Ternary alloy on the square lattice: how to share the energy among clusters

The infinite square lattice consists of the integer points (x, y), with metric R² = x² + y². Each site holds an atom X, Y or Z. An X or Y has the energy −μ, and a pair of them has V, labelled by its symmetry class and species. Z has no energy.

class | R² | example | pairs per site
1 | 1 | (0,0) to (1,0) | 2
2 | 2 | (0,0) to (1,1) | 2

Bound the ground-state energy per site, E₀, for (V₁_XX, V₁_YY, V₁_XY, V₂_XX, V₂_YY, V₂_XY, μ_X, μ_Y) = (4, 3, 1, 3, 3, 1, 4, 2), (6, −6, −3, 1, 6, 3, 7, 1) and (8, 5, 3, −2, 3, −5, 6, 10).

With θ and P the fractions of sites and of ordered pairs that hold those species, the energy per site is E = 2V₁_XX P₁_XX + 2V₁_YY P₁_YY + 4V₁_XY P₁_XY + 2V₂_XX P₂_XX + 2V₂_YY P₂_YY + 4V₂_XY P₂_XY − μ_X θ_X − μ_Y θ_Y. If a cluster's energy ε averages to E over its symmetry images, then E₀ ≥ min ε. Equal shares divide each coefficient by the number of such terms in the cluster. Optimized shares, from a linear program, move weight between terms that are congruent under the lattice's symmetries. Consistent marginals also allow differences of congruent products that are not in H, which average to zero too. Every bound is checked exactly on all states. The clusters need not be nested, and a site's letter also stands for its value.

sites | cluster | terms in θ_X, θ_Y, P₁_XX, P₁_YY, P₁_XY, P₂_XX, P₂_YY, P₂_XY | states up to symmetry
4 | a (0,0), b (1,0), c (0,1), d (1,1) | 4, 4, 4, 4, 8, 2, 2, 4 | 21
5 | a (0,−1), b (−1,0), c (0,0), d (1,0), e (0,1) | 5, 5, 4, 4, 8, 4, 4, 8 | 63
6 | a (0,0), b (1,0), c (2,0), d (0,1), e (1,1), f (2,1) | 6, 6, 7, 7, 14, 4, 4, 8 | 216
7 | a (0,0), b (1,0), c (0,1), d (1,1), e (2,1), f (1,2), g (2,2) | 7, 7, 8, 8, 16, 6, 6, 12 | 648

The 4-site cluster can be checked by hand. The table below lists its states up to symmetry, with their sums of the terms in θ_X, θ_Y, P₁_XX, P₁_YY, P₁_XY, P₂_XX, P₂_YY, P₂_XY, and their energies.
For (4, 3, 1, 3, 3, 1, 4, 2), equal shares for (θ_X, θ_Y, P₁_XX, P₁_YY, P₁_XY, P₂_XX, P₂_YY, P₂_XY) are (−1, −1/2, 2, 3/2, 1/2, 3, 3, 1), which gives ε₁ ≥ −1.
For (6, −6, −3, 1, 6, 3, 7, 1), equal shares are (−7/4, −1/4, 3, −3, −3/2, 1, 6, 3), which gives ε₂ ≥ −23/4.
For (8, 5, 3, −2, 3, −5, 6, 10), equal shares are (−3/2, −5/2, 4, 5/2, 3/2, −2, 3, −5), which gives ε₃ ≥ −9.

abcd | sums of its terms | 2ε₁ | 4ε₂ | 2ε₃
ZZZZ | 0, 0, 0, 0, 0, 0, 0, 0 | 0 | 0 | 0
ZZZX | 1, 0, 0, 0, 0, 0, 0, 0 | −2 | −7 | −3
ZZZY | 0, 1, 0, 0, 0, 0, 0, 0 | −1 | −1 | −5
ZZXX | 2, 0, 1, 0, 0, 0, 0, 0 | 0 | −2 | 2
ZZXY | 1, 1, 0, 0, 1, 0, 0, 0 | −2 | −14 | −5
ZZYY | 0, 2, 0, 1, 0, 0, 0, 0 | 1 | −14 | −5
ZXXZ | 2, 0, 0, 0, 0, 1, 0, 0 | 2 | −10 | −10
ZXXX | 3, 0, 2, 0, 0, 1, 0, 0 | 8 | 7 | 3
ZXXY | 2, 1, 0, 0, 2, 1, 0, 0 | 3 | −23 | −9
ZXYZ | 1, 1, 0, 0, 0, 0, 0, 1 | −1 | 4 | −18
ZXYX | 2, 1, 1, 0, 1, 0, 0, 1 | 2 | 3 | −10
ZXYY | 1, 2, 0, 1, 1, 0, 0, 1 | 2 | −15 | −15
ZYYZ | 0, 2, 0, 0, 0, 0, 1, 0 | 4 | 22 | −4
ZYYX | 1, 2, 0, 0, 2, 0, 1, 0 | 4 | 3 | −1
ZYYY | 0, 3, 0, 2, 0, 0, 1, 0 | 9 | −3 | 1
XXXX | 4, 0, 4, 0, 0, 2, 0, 0 | 20 | 28 | 12
XXXY | 3, 1, 2, 0, 2, 1, 0, 1 | 11 | 6 | −6
XXYY | 2, 2, 1, 1, 2, 0, 0, 2 | 7 | −4 | −17
XYYX | 2, 2, 0, 0, 4, 1, 1, 0 | 10 | −12 | −2
XYYY | 1, 3, 0, 2, 2, 0, 1, 1 | 11 | −10 | −6
YYYY | 0, 4, 0, 4, 0, 0, 2, 0 | 20 | −4 | 12

For (4, 3, 1, 3, 3, 1, 4, 2), take species Y at (0,0); species X at (1,0); otherwise species Z, with periods (2,0), (0,2) (4-site 2×2 cell). Its moments (θ_X, θ_Y, P₁_XX, P₁_YY, P₁_XY, P₂_XX, P₂_YY, P₂_XY) are (1/4, 1/4, 0, 0, 1/8, 0, 0, 0), so E₀ ≤ −1. The table gives a lowest state of each cluster under equal shares, and its lower bounds. Gaps, in brackets, are relative to the ordering energy (a uniformly random configuration’s energy minus this one’s), 16/9 + 1 = 25/9. Consistent marginals gain nothing over optimized shares on these clusters. An entry “same” repeats the bound to its left.

sites | lowest state | equal | optimized
4 | ZZZX | −1 | same
5 | ZXZXZ | −8/5 (22%) | −4/3 (12%)
6 | XZXYZY | −10/7 (15%) | −1
7 | XZYZXZY | −17/14 (7.7%) | −1

So E₀ = −1. On 5 sites equal shares pick ZXZXZ, which, averaged over the cluster's symmetries, gives ⟨cˣ⟩ = 0 but ⟨aˣ⟩ = 1/2 (aˣ is 1 if a holds X, and otherwise 0), although these are congruent.

For (6, −6, −3, 1, 6, 3, 7, 1), take species Y at (0,0); species Z at (1,1); otherwise species X, with periods (2,0), (0,2) (4-site 2×2 cell). Its moments are (1/2, 1/4, 0, 0, 1/4, 1/2, 0, 0), so E₀ ≤ −23/4. Gaps, in brackets, are relative to the ordering energy, −10/9 + 23/4 = 167/36. Consistent marginals gain nothing over optimized shares on these clusters.

sites | lowest state | equal | optimized
4 | ZXXY | −23/4 | same
5 | XXYXX | −49/5 (87%) | −23/4
6 | XZXYXY | −263/42 (11%) | −23/4
7 | YXXZXXY | −125/21 (4.4%) | −23/4

So E₀ = −23/4. On 5 sites equal shares pick XXYXX, which gives ⟨aˣcʸ⟩ = 1 but ⟨aʸcˣ⟩ = 0.

For (8, 5, 3, −2, 3, −5, 6, 10), take species Y at (0,0); species X at (1,1); otherwise species Z, with periods (2,0), (0,2) (4-site 2×2 cell). Its moments are (1/4, 1/4, 0, 0, 0, 0, 0, 1/4), so E₀ ≤ −9. Gaps, in brackets, are relative to the ordering energy, −28/9 + 9 = 53/9. Consistent marginals gain nothing over optimized shares on these clusters.

sites | lowest state | equal | optimized
4 | ZXYZ | −9 | same
5 | XYZYX | −82/5 (126%) | −9
6 | YXYYXY | −212/21 (19%) | −9
7 | ZXYZYXZ | −236/21 (38%) | −9

So E₀ = −9.

The linear programs for the two largest clusters took 0.09 s on 6 sites and 0.3 s on 7 sites.